The three lowest ¹D levels of Be²⁺, with the repulsion screened at κ = 0.15

Two electrons move in continuous space around a fixed nucleus of charge 4. In atomic units,
H = p₁²/2 + p₂²/2 − 4/r₁ − 4/r₂ + exp(−0.15r₁₂)/r₁₂.
The ¹D sector has L = 2, even parity and symmetry in the positions of 1 and 2. Its continuum starts at E∞ = −8, the 1s energy of Be³⁺. Enclose its lowest levels E₁ ≤ E₂ ≤ E₃, relative to the binding energies Bₖ = E∞ − Eₖ, taking the bound on E₄ from a homotopy.

Bounds and the final ranges are rounded outwards (lower ends down, upper ends up), but Ritz values along the path to the nearest. Gaps, shortfalls and margins come from the printed numbers, unless stated otherwise.

The start. Dropping exp(−0.15r₁₂)/r₁₂ leaves the hydrogenic H(0), whose lowest ¹D levels are at least −8.8889 (1s3d), −8.5000 (1s4d), −8.3200 (1s5d), −8.2223 (1s6d), −8.1633 (1s7d), −8.1250 (1s8d), −8.0988 (1s9d), −8.0800 (1s10d), −8.0662 (1s11d), −8.0556 (1s12d) and −8.0474 (1s13d).

The homotopy. H(t) = H(0) + t × exp(−0.15r₁₂)/r₁₂ increases with t, so a lower bound on a level holds for all later t. Each step picks a t at which level j is still under the known bound ρ on level j + 1, and bounds level j by Temple's inequality, Eⱼ ≥ ⟨H⟩ − σ²/(ρ − ⟨H⟩), for a function of 179 terms with variance σ². It starts from H(0)'s level 6 less a small allowance, and rounds each bound down:
t | known | ⟨H(t)⟩ | σ² | new
1 | E₆ ≥ −8.1251 | −8.14120 | 2.90e-6 | E₅ ≥ −8.1414
1 | E₅ ≥ −8.1414 | −8.18287 | 1.50e-4 | E₄ ≥ −8.1865
So the index falls from 6 to 4, and that level's Ritz value at t = 1 is −8.1864.

The lowest Ritz values along the path, in the homotopy's space of 179 terms:
t | E₁ | E₂ | E₃ | E₄ | E₅
0 | −8.8889 | −8.5000 | −8.3200 | −8.2222 | −8.1633
0.25 | −8.8119 | −8.4652 | −8.3023 | −8.2123 | −8.1573
0.5 | −8.7412 | −8.4332 | −8.2859 | −8.2031 | −8.1516
0.75 | −8.6765 | −8.4039 | −8.2708 | −8.1945 | −8.1463
1 | −8.6178 | −8.3772 | −8.2569 | −8.1864 | −8.1412

Temple and Lehmann. Take the bound on E₄ as ρ = −8.1865. No level lies between E₃ and ρ, so (H − E₃)(H + 8.1865) ≥ 0. Any ψ with ⟨H⟩ < −8.1865 and variance σ² then gives E₃ ≥ ⟨H⟩ − σ²/(−8.1865 − ⟨H⟩). Temple's bound uses the third Rayleigh–Ritz function, and Lehmann's the function that maximizes the right-hand side, among
ψ = [w₂²P(Ω) + w₁w₂P(Ω − 2) + w₁²P(Ω − 4)] exp(−4r₁ − 0.6r₂) + [w₂²P(Ω − 2) + w₁w₂P(Ω − 3)] exp(−4r₁ − 4r₂) + (1 ↔ 2),
where wⱼ = xⱼ + iyⱼ, and each P(n) is any polynomial of degree n in r₁, r₂, r₁₂ (absent for n < 0). The table gives the Ritz upper bound, that function's variance, the two lower bounds, and the gap from Lehmann to Ritz.
Ω | terms | Ritz | σ² | Temple | Lehmann | gap/B₃ | seconds
1 | 4 | −0.45 | 21.6 | – | – | – | 0.05
2 | 12 | −8.2539 | 0.00112 | −8.271 | −8.268 | 0.055 | 0.1
3 | 29 | −8.2567 | 9.93e-4 | −8.271 | −8.2610 | 0.017 | 0.3
4 | 59 | −8.25683 | 3.16e-4 | −8.2614 | −8.25706 | 9.0e-4 | 0.7
5 | 107 | −8.25688 | 4.04e-5 | −8.25746 | −8.25700 | 4.7e-4 | 2
6 | 177 | −8.2568841 | 3.94e-6 | −8.256941 | −8.256908 | 9.3e-5 | 4
Up to Ω = 1 the Ritz value exceeds −8.1865, so no lower bound is given. Interval arithmetic certifies −8.256908 ≤ E₃ ≤ −8.2568841, and the upper bound gives the scale B₃ ≈ 0.2569.

A certificate of 10 terms:
ψ = (1 − 0.315r₂ + 0.00565r₁₂ − 0.00172r₂r₁₂ + 0.00307r₂³ + 0.0000379r₁₂³) w₂² exp(−4r₁ − 0.6r₂) + (−0.000778) w₁w₂ exp(−4r₁ − 0.6r₂) + (−0.463r₂ − 0.336r₁ + 1.16r₁₂) w₂² exp(−4r₁ − 4r₂) + (1 ↔ 2)
has ⟨H⟩ ≈ −8.24753 and σ² ≈ 8.38e-4. Subtracting 8.38e-4/0.06103 gives E₃ ≥ −8.2613, which is 0.017 B₃ short of the upper bound. Refitting without each term in turn, with unrounded coefficients, multiplies the shortfall by 14, 17, 1.1, 1.1, 25, 1.1, 1.0, 1.0, 1.1, 1.5.

Uncertified moments of three trial functions for E₃, where a cusp is the mean logarithmic slope of ψ at contact:
function | Ritz, Ω = 2 | Lehmann, Ω = 2 | Ritz, Ω = 6
⟨r₁⟩ = ⟨r₂⟩ | 6.053 | 6.127 | 5.418
⟨r₁₂⟩ | 11.74 | 11.89 | 10.47
⟨1/r₁₂⟩ | 0.1127 | 0.1067 | 0.1323
cusp in r₁ (Kato's value: −4) | −4.000 | −4.000 | −4.000

Level 2. The lower bound on E₃, rounded down, now serves as ρ = −8.257, with
ψ = [w₂²P(Ω) + w₁w₂P(Ω − 2) + w₁²P(Ω − 4)] exp(−4r₁ − 0.75r₂) + [w₂²P(Ω − 2) + w₁w₂P(Ω − 3)] exp(−4r₁ − 4r₂) + (1 ↔ 2).
Ω | terms | Ritz | σ² | Temple | Lehmann | gap/B₂ | seconds
1 | 4 | −8.3756 | 0.00196 | −8.393 | −8.392 | 0.043 | 0.04
2 | 12 | −8.3770 | 0.00219 | −8.396 | −8.3864 | 0.025 | 0.1
3 | 29 | −8.3771 | 8.89e-4 | −8.3846 | −8.3786 | 0.0040 | 0.3
4 | 59 | −8.37723 | 1.57e-4 | −8.3786 | −8.37739 | 4.2e-4 | 0.7
5 | 107 | −8.377239 | 1.85e-5 | −8.37740 | −8.377302 | 1.7e-4 | 2
6 | 177 | −8.3772400 | 1.63e-6 | −8.377254 | −8.3772470 | 1.9e-5 | 4
So −8.3772470 ≤ E₂ ≤ −8.3772400, and the upper bound gives the scale B₂ ≈ 0.3772.

A certificate of 9 terms:
ψ = (1 − 0.72r₂ + 0.317r₂² − 0.0274r₁r₂ + 0.0273r₁r₁₂ − 0.0424r₂³ + 0.00257r₁r₂² − 0.00257r₁r₁₂²) w₂² exp(−4r₁ − 0.75r₂) + (−2.88r₂) w₂² exp(−4r₁ − 4r₂) + (1 ↔ 2)
has ⟨H⟩ ≈ −8.31391 and σ² ≈ 0.003694. Subtracting 0.003694/0.05691 gives E₂ ≥ −8.3789, which is 0.0044 B₂ short of the upper bound. Refitted without each term in turn, the shortfall grows by factors of 1.4, 2.2, 3.7, 1.1, 1.1, 5.7, 1.1, 1.1, 1.3.

Where the slack in E₂ is. By quadrature, each range of the larger distance holds these shares of the Ritz function's probability and variance:
max(r₁, r₂) | probability at Ω = 5 | σ² at Ω = 2 | σ² at Ω = 5
below 0.1 | < 0.1% | < 0.1% | < 0.1%
0.1 to 0.9 | 0.2% | 42.0% | 51.1%
0.9 to 7 | 53.6% | 53.2% | 37.7%
7 to 20 | 46.2% | 4.8% | 10.7%
above 20 | < 0.1% | < 0.1% | 0.5%

Level 1. The lower bound on E₂, rounded down, now serves as ρ = −8.378, with
ψ = [w₂²P(Ω) + w₁w₂P(Ω − 2) + w₁²P(Ω − 4)] exp(−4r₁ − 1.7r₂) + [w₂²P(Ω − 2) + w₁w₂P(Ω − 3)] exp(−4r₁ − 4r₂) + (1 ↔ 2).
Ω | terms | Ritz | σ² | Temple | Lehmann | gap/B₁ | seconds
0 | 1 | −8.38227 | 0.317 | −83 | −83 | 120 | 0.03
1 | 4 | −8.57623 | 0.0608 | −8.89 | −8.74 | 0.27 | 0.04
2 | 12 | −8.61224 | 0.0173 | −8.687 | −8.627 | 0.024 | 0.1
3 | 29 | −8.61727 | 0.00261 | −8.629 | −8.6186 | 0.0022 | 0.4
4 | 59 | −8.617747 | 2.49e-4 | −8.6188 | −8.617840 | 1.5e-4 | 0.9
5 | 107 | −8.6177780 | 1.67e-5 | −8.617848 | −8.6177847 | 1.1e-5 | 2
6 | 177 | −8.61777956 | 9.89e-7 | −8.6177837 | −8.61778013 | 9.2e-7 | 4
At Ω = 2, by the unrounded values, Lehmann gives up about 0.0053 in ⟨H⟩ to cut σ² from 0.0173 to 0.00440. So −8.61778013 ≤ E₁ ≤ −8.61777956, and the upper bound gives the scale B₁ ≈ 0.6178.

A certificate of 8 terms:
ψ = (r₂ − 0.27r₂² − 0.07r₁r₂ + 0.0087r₂r₁₂ + 0.069r₁r₁₂ + 0.11r₂³) w₂² exp(−4r₁ − 1.7r₂) + (0.42 + 0.34r₁₂) w₂² exp(−4r₁ − 4r₂) + (1 ↔ 2)
has ⟨H⟩ ≈ −8.61592 and σ² ≈ 0.00153. Subtracting 0.00153/0.23792 gives E₁ ≥ −8.6224, which is 0.0075 B₁ short of the upper bound. Refitted without each term in turn, the shortfall grows by factors of 23, 3.2, 1.7, 1.2, 1.7, 7.5, 2.9, 1.7.

What mattered for E₁. With the space at Ω = 5 restricted in one way at a time, the unrounded bounds lie this far from the unrounded Ritz value at Ω = 6, in units of B₁:
restriction | terms | Ritz above | Lehmann below
full space | 107 | 2.5e-6 | 8.2e-6
without exp(−4r₁ − 4r₂) | 80 | 2.9e-5 | 9.4e-5
no r₁₂ in P | 48 | 3.1e-4 | 0.012
even powers of r₁₂ in P | 68 | 2.8e-5 | 0.0046
P linear in r₁₂ | 78 | 8.1e-6 | 9.0e-4
P quadratic in r₁₂ | 95 | 2.7e-6 | 7.2e-5
only the factor w₂² | 76 | 3.6e-5 | 0.0013

What the starting level buys:
start at t = 0 | steps in t | E₄ ≥ | margin over E₃'s upper bound, in B₃
E₄ ≥ −8.2223 | none | −8.2223 | 0.13
E₅ ≥ −8.1633 | 1 | −8.1866 | 0.27
E₆ ≥ −8.1251 | 1, 1 | −8.1865 | 0.27
E₇ ≥ −8.0988 | 1, 1, 1 | −8.1865 | 0.27
E₈ ≥ −8.08 | 1, 1, 1, 1 | −8.1865 | 0.27
E₉ ≥ −8.0662 | 1, 1, 1, 1, 1 | −8.1865 | 0.27
E₁₀ ≥ −8.0556 | 1, 1, 1, 1, 1, 1 | −8.1865 | 0.27
E₁₁ ≥ −8.0474 | 1, 1, 1, 1, 1, 1, 1 | −8.1865 | 0.27

What follows. One unit of energy is about 27.211 eV, and the approximate values come from the lower ends. The last 2 columns show how far each lower bound falls short of the best upper one, divided by that level's scale.
k | Bₖ | ≈ Bₖ in eV | H(0) | Lehmann
1 | 0.61777956 to 0.61778013 | 16.8 | 0.44 | 9.2e-7
2 | 0.3772400 to 0.3772470 | 10.3 | 0.33 | 1.9e-5
3 | 0.2568841 to 0.2569080 | 6.99 | 0.25 | 9.3e-5
The fourth ¹D level is bound by at most 0.19.